Four spinless fermions on a ring with a well

Four spinless fermions (ħ = m = 1) move in the continuum on a ring of circumference 4, with −2 ≤ x ≤ 2, in the potential v(x) = −0.5χ[−0.25, 0.25], where χ is 1 on its interval and 0 elsewhere. They have the Gaussian repulsion w(r) = 4 exp(−r²) along the chord r = (4/π)|sin(πΔx/4)|. E is the lowest level without flux. What does a flux Φ of half a quantum do?

Bounds, including those on w and one-particle levels, are rounded outwards (lower ones down, upper ones up). Tabulated gaps come from the printed numbers.

The lowest one-particle levels are:
Φ | orbital | free wavenumber | energy to first order in v | certified at least
0 | 1 | 0 | 0 − 0.063 | −0.072
0 | 2, 3 | ±(1/2)π | 1.234 − 0.063 ± 0.056 | 1.116, 1.227
0 | 4, 5 | ±π | 4.935 − 0.063 ± 0.040 | 4.835, 4.911
0 | 6, 7 | ±(3/2)π | 11.103 − 0.063 ± 0.019 | 11.023, 11.059
½ | 1, 2 | ±(1/4)π | 0.308 − 0.063 ± 0.061 | 0.176, 0.306
½ | 3, 4 | ±(3/4)π | 2.776 − 0.063 ± 0.049 | 2.667, 2.762
½ | 5, 6 | ±(5/4)π | 7.711 − 0.063 ± 0.029 | 7.621, 7.677
Dropping w gives E ≥ −0.072 + 1.116 + 1.227 + 4.835 = 7.106, and w ≥ w(4/π) ≥ 0.790 for each of six pairs raises that to 11.846.

A preliminary trial state gives E ≤ 16.87. Bazley's inequality w ≥ P[P(w + c)⁻¹P]⁻¹P − c holds for any projection P and shift c > 0. If P keeps the orbital products with energy under the cutoff 16.87 + 6c, all others stay at or above 16.87, and a finite matrix gives the bound. Projected singly, the pairs in the orbitals (1,2,3,4), even or odd under exchange, would trade means for harmonic means:
pair | number | ⟨w⟩ | 1/⟨1/(w + 0.02)⟩ − 0.02
(1,2) odd | 1 | 2.074 − 0.787 ≈ 1.287 | 1.098
(1,3) odd | 1 | 2.079 − 0.758 ≈ 1.321 | 1.118
(1,4) odd | 1 | 2.080 − 0.154 ≈ 1.926 | 1.640
(2,3) odd | 1 | 2.005 − 0.082 ≈ 1.923 | 1.636
(2,4) odd | 1 | 2.082 − 0.391 ≈ 1.691 | 1.286
(3,4) odd | 1 | 2.085 − 0.417 ≈ 1.668 | 1.268
First order is about 7.106 + 1.287 + 1.321 + 1.926 + 1.923 + 1.691 + 1.668 ≈ 16.922. The cutoff 16.99 keeps ten states and gives 16.693. The best trial state's main configurations in the first eight orbitals have these uncertified weights.
orbitals | energy | in that matrix's lowest state | in the best trial state
(1,2,3,4) | −0.072 + 1.116 + 1.227 + 4.835 = 7.106 | 0.9972 | 0.9951
(1,2,4,7) | −0.072 + 1.116 + 4.835 + 11.059 = 16.938 | 0.0014 | 0.0012
(1,2,5,6) | −0.072 + 1.116 + 4.911 + 11.023 = 16.978 | 0.0014 | 0.0012
(1,3,4,6) | −0.072 + 1.227 + 4.835 + 11.023 = 17.013 | left out | 0.0011
(1,3,5,7) | −0.072 + 1.227 + 4.911 + 11.059 = 17.125 | left out | 0.0011
all others | – | under 0.0005 | 0.0003

Rayleigh–Ritz gives upper bounds, and gaps are relative to w's effect, 9.76.
c | cutoff | states | lower | upper | gap | time
0.02 | 16.99 | 10 | 16.69 | 16.90 | 2.2% | 90 ms
1 | 22.87 | 27 | 16.849 | 16.872 | 0.24% | 0.10 s
3 | 34.87 | 69 | 16.86679 | 16.86715 | 0.0037% | 0.13 s
7 | 58.87 | 263 | 16.8670138 | 16.8670224 | 8.8×10⁻⁵% | 0.24 s
At the fixed cutoff 34.87, c = 0.15 gives 16.86630, c = 1.5 gives 16.86664, c = 3 gives 16.86679 and c = 3.3 gives only the omitted states' 34.87 − 6 × 3.3 = 15.07. Altogether 16.8670138 ≤ E ≤ 16.8670224. Even without w, the enclosures of the orbital energies would leave a gap of 8.4×10⁻⁶.

The same method encloses the other state.
state | bound without w | main orbitals and weight | lower | upper | minus E
lowest level at Φ = ½ | 5.911 | (1,2,3,4), over 99% | 15.6777872 | 15.6777959 | [−1.1892352, −1.1892179]
The flux lowers the ground state by between 1.1892179 and 1.1892352.

Other repulsions give:
w | ground state at Φ = 0 | at Φ = ½ | shift
0.4 exp(−r²) | [8.08929, 8.08931] | [6.89462, 6.89464] | [−1.19469, −1.19465]
exp(−r²) | [9.55842, 9.55843] | [8.36473, 8.36475] | [−1.19370, −1.19367]
2 exp(−r²) | [12.00113, 12.00115] | [10.80902, 10.80904] | [−1.19213, −1.19209]
6 exp(−r²) | [21.71022, 21.71024] | [20.52360, 20.52362] | [−1.18664, −1.18660]